A stack of five layers of electrons

Fermions with the Coulomb interaction fill parallel planes, each with density 1/(πr_s²) and a neutralizing background in that plane, with no tunnelling. In Hartree units, we bound the ground-state energy per particle, ε, for d = 6, 15 and 20.

Layer | Height z | Charge | r_s | Flavours | Principal masses
1 | 0 | −1 | 8 | 4 | 1
2 | d | −1 | 15 | 2 | 1, 5
3 | 2d | −1 | 15 | 1 | 5, 10
4 | 3d | −1 | 15 | 2 | 1, 4
5 | 5d | −1 | 10 | 1 | 1

Bounds on ε are rounded outwards (lower ones down, upper ones up). Gaps and the trial's gain come from the printed numbers.

A layer with ν flavours has kinetic energy at least t = 1/(ν m r_s²), and its Fermi sea has the exchange energy −8/(3π√ν r_s), with m the masses' geometric mean and exchange reduced by the ellipse. From above, each layer is independently a sea, a polarized sea or a crystal (a polarized determinant of Gaussians on a triangular lattice). Let x be its share of the particles.

Layer | Share x | t | Exchange | Best state | Kinetic | Potential
1 | 225/561 | 0.003906 | −0.0531 | crystal | 0.02243 | −0.11791
2 | 64/561 | 0.000994 | −0.0385 | crystal | 0.00631 | −0.06753
3 | 64/561 | 0.000629 | −0.0562 | crystal | 0.00300 | −0.07064
4 | 64/561 | 0.001111 | −0.0388 | crystal | 0.00657 | −0.06753
5 | 144/561 | 0.010000 | −0.0849 | crystal | 0.01731 | −0.09742
So Σxt = 0.004445 and ε ≤ −0.0805.

From below (Onsager, Lieb–Narnhofer), smear each charge of layer i, and its background, over a ball of radius Rᵢ, and let zᵢⱼ be the layers' distances. By Newton's theorem that can only lower repulsion. The smeared energy is positive, once the self-energies 3x/(5R) are added. A sheet's potential is −2πn|z|, so unsmearing the backgrounds costs xᵢ⟨|zᵢⱼ + h − h′| − zᵢⱼ⟩/r_s,j² for each ordered pair of layers, h and h′ being heights in their balls. Within a layer that's 18xR/(35r_s²). For hollow shells 3/5 and 18/35 become 1/2 and 2/3.

d = 6 | 1 | 2 | 3 | 4 | 5
R | 8 | 8.5 | 10 | 10.8 | 10.4
R/r_s | 1.0 | 0.57 | 0.67 | 0.72 | 1.0
self-energy | 0.030080 | 0.008053 | 0.006845 | 0.006338 | 0.014809
own background | 0.025783 | 0.002216 | 0.002608 | 0.002816 | 0.013729
The overlap 1–2 (8 + 8.5 > 6) costs 0.002266, 3–4 (10 + 10.8 > 6) costs 0.001327, 2–3 (8.5 + 10 > 6) costs 0.000948, 4–5 (10.8 + 10.4 > 12) costs 0.000326 and 1–3 (8 + 10 > 12) costs 0.000128. The remaining overlaps 1–4, 2–4 and 3–5 together cost 0.000071. So ε ≥ 0.004445 − 0.066125 − 0.047152 − 0.005066, which certifies −0.1139.

d = 15 | 1 | 2 | 3 | 4 | 5
R | 8.6 | 13.4 | 13.6 | 14.6 | 10.8
R/r_s | 1.1 | 0.89 | 0.91 | 0.97 | 1.1
self-energy | 0.027982 | 0.005108 | 0.005033 | 0.004688 | 0.014260
own background | 0.027717 | 0.003494 | 0.003546 | 0.003807 | 0.014257
The overlap 3–4 (13.6 + 14.6 > 15) costs 0.000274, 2–3 (13.4 + 13.6 > 15) costs 0.000206 and 1–2 (8.6 + 13.4 > 15) costs 0.000133. So ε ≥ 0.004445 − 0.057071 − 0.052821 − 0.000613, which certifies −0.1061.

d = 20 | 1 | 2 | 3 | 4 | 5
R | 8.6 | 15.4 | 15 | 15.5 | 10.8
R/r_s | 1.1 | 1.0 | 1.0 | 1.0 | 1.1
self-energy | 0.027982 | 0.004445 | 0.004563 | 0.004416 | 0.014260
own background | 0.027717 | 0.004016 | 0.003911 | 0.004042 | 0.014257
The overlap 3–4 (15 + 15.5 > 20) costs 0.000070, 2–3 (15.4 + 15 > 20) costs 0.000068 and 1–2 (8.6 + 15.4 > 20) costs 0.000007. So ε ≥ 0.004445 − 0.055666 − 0.053943 − 0.000145, which certifies −0.1054.

ε ≥ | d = 6 | d = 15 | d = 20
equal shells | −0.1202 (R = 7.2) | −0.1132 (R = 8.4) | −0.1131 (R = 8.5)
unequal shells | −0.1189 | −0.1104 | −0.1096
unequal balls | −0.1139 | −0.1061 | −0.1054
best gap/0.0849, the trial's gain over Σxt | 39% | 30% | 29%